Energy bounds for the spin-½ XXZ chain with bonds from the substitution A → AAB, B → BAA

An infinite chain has spins Sₙ of length ½ (ħ = 1). A bond of type A adds SˣₙSˣₙ₊₁ + SʸₙSʸₙ₊₁ + 0.5 SᶻₙSᶻₙ₊₁ to H, and one of type B adds 0.25 (SˣₙSˣₙ₊₁ + SʸₙSʸₙ₊₁) + 0.125 SᶻₙSᶻₙ₊₁. The letters are those of the infinite word that A → AAB, B → BAA generates. Bound the ground-state energy per site, e.

Bounds are rounded outwards (lower ones down, upper ones up). Gaps come from the printed bounds.

The word begins AABAABBAAAABAABBAABAAAAB. The letter counts transform by [[2, 2], [1, 1]], with leading eigenvalue 3, so A and B have frequencies 2/3 and 1/3. Counting longer words in the substituted ones gives theirs likewise. Share each term equally among the windows of three spins that hold it. H is the sum of the windows' operators, so e is at least the mean of their lowest levels.

bonds | frequency | operator | lowest level
AA | 5/12 | 0.5 (Sˣ₁Sˣ₂ + Sʸ₁Sʸ₂) + 0.25 Sᶻ₁Sᶻ₂ + 0.5 (Sˣ₂Sˣ₃ + Sʸ₂Sʸ₃) + 0.25 Sᶻ₂Sᶻ₃ | −(1 + √33)/16 ≈ −0.4215
AB | 1/4 | 0.5 (Sˣ₁Sˣ₂ + Sʸ₁Sʸ₂) + 0.25 Sᶻ₁Sᶻ₂ + 0.125 (Sˣ₂Sˣ₃ + Sʸ₂Sʸ₃) + 0.0625 Sᶻ₂Sᶻ₃ | −0.3187
BA | 1/4 | 0.125 (Sˣ₁Sˣ₂ + Sʸ₁Sʸ₂) + 0.0625 Sᶻ₁Sᶻ₂ + 0.5 (Sˣ₂Sˣ₃ + Sʸ₂Sʸ₃) + 0.25 Sᶻ₂Sᶻ₃ | −0.3187
BB | 1/12 | 0.125 (Sˣ₁Sˣ₂ + Sʸ₁Sʸ₂) + 0.0625 Sᶻ₁Sᶻ₂ + 0.125 (Sˣ₂Sˣ₃ + Sʸ₂Sʸ₃) + 0.0625 Sᶻ₂Sᶻ₃ | −(1 + √33)/64 ≈ −0.1054

So e ≥ −0.3438.

On four spins equal shares give −0.3485. Shares may depend on the word, if they still add up along the chain. These optimized and rounded ones do better:

bonds | frequency | operator | lowest level
AAA | 1/6 | 0.3 (Sˣ₁Sˣ₂ + Sʸ₁Sʸ₂) + 0.2 Sᶻ₁Sᶻ₂ + 0.4 (Sˣ₂Sˣ₃ + Sʸ₂Sʸ₃) + 0.1 Sᶻ₂Sᶻ₃ + 0.3 (Sˣ₃Sˣ₄ + Sʸ₃Sʸ₄) + 0.2 Sᶻ₃Sᶻ₄ | −0.4451
AAB | 1/4 | 0.3 (Sˣ₁Sˣ₂ + Sʸ₁Sʸ₂) + 0.2 Sᶻ₁Sᶻ₂ + 0.5 (Sˣ₂Sˣ₃ + Sʸ₂Sʸ₃) + 0.2 Sᶻ₂Sᶻ₃ + 0.05 (Sˣ₃Sˣ₄ + Sʸ₃Sʸ₄) + 0.025 Sᶻ₃Sᶻ₄ | −0.3620
ABA | 1/6 | 0.2 (Sˣ₁Sˣ₂ + Sʸ₁Sʸ₂) + 0.1 Sᶻ₁Sᶻ₂ + 0.2 (Sˣ₂Sˣ₃ + Sʸ₂Sʸ₃) + 0.1 Sᶻ₂Sᶻ₃ + 0.2 (Sˣ₃Sˣ₄ + Sʸ₃Sʸ₄) + 0.1 Sᶻ₃Sᶻ₄ | −0.2712
ABB | 1/12 | 0.2 (Sˣ₁Sˣ₂ + Sʸ₁Sʸ₂) + 0.1 Sᶻ₁Sᶻ₂ + 0.2 (Sˣ₂Sˣ₃ + Sʸ₂Sʸ₃) + 0.1 Sᶻ₂Sᶻ₃ + 0.05 (Sˣ₃Sˣ₄ + Sʸ₃Sʸ₄) + 0.025 Sᶻ₃Sᶻ₄ | −0.1913
BAA | 1/4 | 0.5 (Sˣ₂Sˣ₃ + Sʸ₂Sʸ₃) + 0.2 Sᶻ₂Sᶻ₃ + 0.3 (Sˣ₃Sˣ₄ + Sʸ₃Sʸ₄) + 0.2 Sᶻ₃Sᶻ₄ | −(1 + √35)/20 ≈ −0.3458
BBA | 1/12 | 0.2 (Sˣ₂Sˣ₃ + Sʸ₂Sʸ₃) + 0.1 Sᶻ₂Sᶻ₃ + 0.2 (Sˣ₃Sˣ₄ + Sʸ₃Sʸ₄) + 0.1 Sᶻ₃Sᶻ₄ | −(1 + √33)/40 ≈ −0.1686

So e ≥ −0.3264.

From above, cut the chain into blocks in symmetrized ground states, so that cut bonds average to zero. For example, open blocks have ground energies −0.625 for A, −0.156 for B, −1.356 for AAA, −0.957 for AAB, −1.256 for ABA and −0.791 for ABB. Optimized cuts give e ≤ −0.234 for blocks of up to 2 spins, −0.272 for 4, −0.287 for 6, −0.290 for 8, −0.291 for 10, −0.29279 for 12 and −0.2929 for 14. With up to six, the main blocks are AAAA (42% of the spins), AAB (33%) and AABAA (17%). After 6 substitutions A and B become blocks of 729 and 729 spins that tile the chain with the frequencies of A and B. On them, matrix-product states of bond dimension 16 have energies of at most −214.77 and −214.89, so the mean energy over the mean length gives e ≤ −0.2946.

In the optimized lower bounds below, each window may pass to the next any operator on their common spins, which can beat the shares printed above. A gap is the distance to −0.2946, as a fraction of |e| ≈ 0.2946.

spins | words | equal shares | gap | optimized | gap | time
3 | 4 | −0.3438 | 17% | −0.3438 | 17% | 0.09 s
4 | 6 | −0.3485 | 18% | −0.326 | 11% | 0.3 s
5 | 9 | −0.326 | 11% | −0.308 | 4.5% | 0.6 s
6 | 12 | −0.3263 | 11% | −0.3020 | 2.5% | 2 s

Hence −0.3020 ≤ e ≤ −0.2946. The lower bound comes from the optimized windows of six spins in this table, by a separate certificate that is not printed.